Classical Heisenberg spins on the centred rectangular lattice, with J₁, J₃, J₄ and J₅

The infinite centred rectangular lattice consists of the integer points (x, y) with x + y even, with metric R² = x² + 2y². Each site has a classical unit vector S in three dimensions, and H = Σ J Sᵢ·Sⱼ, counting each pair once, with couplings labelled by symmetry class.

class | R² | example | pairs per site
1 | 3 | (0,0) to (1,1) | 2
3 | 8 | (0,0) to (0,2) | 1
4 | 11 | (0,0) to (3,1) | 2
5 | 12 | (0,0) to (2,2) | 2

Bound the ground-state energy per site, E₀, for (J₁, J₃, J₄, J₅) = (−6, −3, 1, 1), (3, −1, −2, 1), (3, 1, 1, 1) and (5, 1, 2, 3).

Decimal bounds are rounded outwards (lower ones down, upper ones up). The field that saturates the spins is rounded up, and gaps come from the printed bounds.

The Luttinger–Tisza method relaxes |S| = 1 on every site to ⟨|S|²⟩ = 1 on average. The energy is then a quadratic form in Fourier modes, so E₀ ≥ min λ(k), where λ is Λ = ½ Σ J e^(ik·r), summed over the separations r. Here k·r = ux + vy.
Λ = 2J₁ cos u cos v + J₃ cos 2v + 2J₄ cos 3u cos v + 2J₅ cos 2u cos 2v

Symmetric points of the zone give:
k₁ = (0°, 0°): 2J₁ + J₃ + 2J₄ + 2J₅
k₂ = (90°, 90°): 2J₅ − J₃
k₃ = (0°, 180°): J₃ + 2J₅ − 2J₁ − 2J₄

For (−6, −3, 1, 1), in terms of each class's mean C = ⟨Sᵢ·Sⱼ⟩, the energy per site is E = −12C₁ − 3C₃ + 2C₄ + 2C₅ ≥ −19. A squared sum of the spins a, b, c, … of a cluster is never negative, and averaging it over the cluster's symmetry images constrains these means. Brackets give the classes of its pairs. Elaborate squares can do better than simple ones, but are listed only where they match the best bound from λ.
On the straight row a (0,0), b (1,1), c (2,2) [ab, bc in class 1; ac in 5], ⟨|2b − a − c|²⟩ = 6 − 8C₁ + 2C₅, so L₁ = 3 − 4C₁ + C₅ ≥ 0.
On the triangle a (1,−1), b (0,0), c (3,1) [ab in 1; bc in 4; ac in 5], L₂ = ⟨|b + c − a|²⟩ = 3 − 2C₁ + 2C₄ − 2C₅ ≥ 0.
On the sites of L₁, L₃ = ⟨|a − b + c|²⟩ = 3 − 4C₁ + 2C₅ ≥ 0. So E + 27/2 = L₁ + L₂ + (3/2)L₃ + 3(1 − C₃) ≥ 0.
In floating point, λ = −11, 5, 9 at the symmetric points. A numerical search suggests the line k = (q, 0). Along it, with t = cos q, λ = 8t³ + 4t² − 18t − 5, which is least at t = 0.7153. The least found is −12.9009, at k = (44.3°, 0°). A grid of N steps along each reciprocal period misses at most B(2π/N)²/8, where B sums bounds on Λ's second derivatives in those phases. With B = 36, the grids N = 8, 64, 8192 (refined only where needed, in interval arithmetic) have the least λ = −12.8995, −12.8995, −12.90089, and so prove E₀ ≥ −15.7, −12.943, −12.9009.
Coplanar spins at azimuth k·r on the site at r, with k = (44.3°, 0°), all at polar angle 90° (as whenever none is given), have C = (0.71569, 1, −0.68072, 0.02443) and E ≤ −12.9008. So −12.9009 ≤ E₀ ≤ −12.9008. Relative to the size of the upper bound, the gaps were 47% (bonds), 4.6% (squares) and 0.00078% (Luttinger–Tisza, all from the grid and rounding). The lower bound used only ⟨|S|²⟩ = 1, so it holds for every mode. The uniform mode has eigenvalue −11, so at magnetization M, E ≥ −12.9009 + 1.9009M², and a field h ≥ 3.81, which adds −hM, saturates the spins.

For (3, −1, −2, 1), E = 6C₁ − C₃ − 4C₄ + 2C₅ ≥ −13.
On the sites of L₂, ⟨|a + 2b − c|²⟩ = 6 + 4C₁ − 4C₄ − 2C₅, so L₄ = 3 + 2C₁ − 2C₄ − C₅ ≥ 0.
On the sites of L₁, L₅ = ⟨|a + b + c|²⟩ = 3 + 4C₁ + 2C₅ ≥ 0. So E + 37/4 = (1/2)L₄ + (5/4)L₅ + (1 − C₃) + 3(1 − C₄) ≥ 0.
Here λ = 3, 3, −1 at the symmetric points. A numerical search suggests the line k = (q, 0). Along it, with t = cos q, λ = −16t³ + 4t² + 18t − 3, which is least at t = −0.5347. The least found is −9.0350, at k = (122.3°, 0°). With B = 36, the grids N = 8, 64, 8192 have the least λ = −8.0711, −9.0219, −9.0350, and so prove E₀ ≥ −10.9, −9.066, −9.0351.
Coplanar spins with k = (122.3°, 0°) have C = (−0.53435, 1, 0.99276, −0.42894) and E ≤ −9.0350. So −9.0351 ≤ E₀ ≤ −9.0350. The gaps were 44% (bonds), 2.4% (squares) and 0.0011% (Luttinger–Tisza, all from the grid and rounding).

For (3, 1, 1, 1), E = 6C₁ + C₃ + 2C₄ + 2C₅ ≥ −11.
On (0,0), (1,1), (0,2) [ab, bc in 1; ac in 3], ⟨|a + 2b + c|²⟩ = 6 + 8C₁ + 2C₃, so L₆ = 3 + 4C₁ + C₃ ≥ 0.
On (0,0), (3,1), (0,2) [ac in 3; ab, bc in 4], ⟨|a + 2b + c|²⟩ = 6 + 2C₃ + 8C₄, so L₇ = 3 + C₃ + 4C₄ ≥ 0. So E + 6 = L₅ + (1/2)L₆ + (1/2)L₇ ≥ 0.
Here λ = 11, 1, −5 at the symmetric points. A numerical search suggests the line k = (0, q). Along it, with t = cos q, λ = 6t² + 8t − 3, which is least at t = −2/3, where it is −17/3. The least found is −17/3, at k = (0°, 131.8°). With B = 26, the grids N = 8, 64, 8192 have the least λ = −5.6569, −5.6604, −5.66667, and so prove E₀ ≥ −7.7, −5.692, −5.6667.
Coplanar spins with k = (0°, 131.8°) have C = (−0.66653, −0.11147, −0.66653, −0.11147) and E ≤ −5.6666. So −5.6667 ≤ E₀ ≤ −5.6666. The gaps were 94% (bonds), 5.9% (squares) and 0.0018% (Luttinger–Tisza, all from the grid and rounding).

For (5, 1, 2, 3), E = 10C₁ + C₃ + 4C₄ + 6C₅ ≥ −21.
On the sites of L₂, L₈ = ⟨|a + b + c|²⟩ = 3 + 2C₁ + 2C₄ + 2C₅ ≥ 0.
On the sites of L₆, L₉ = ⟨|a + b + c|²⟩ = 3 + 4C₁ + 2C₃ ≥ 0. So E + 21/2 = L₅ + 2L₈ + (1/2)L₉ ≥ 0.
Here λ = 21, 5, −7 at the symmetric points. A numerical search suggests the line k = (0, q). Along it, with t = cos q, λ = 14t² + 14t − 7, which is least at t = −1/2, where it is −21/2. The least found is −21/2, at k = (0°, 120°).
Coplanar spins with k = (0°, 120°) have C = (−1/2, −1/2, −1/2, −1/2) and E = −21/2. So E₀ = −21/2. The gaps were 100% (bonds) and 0 (squares).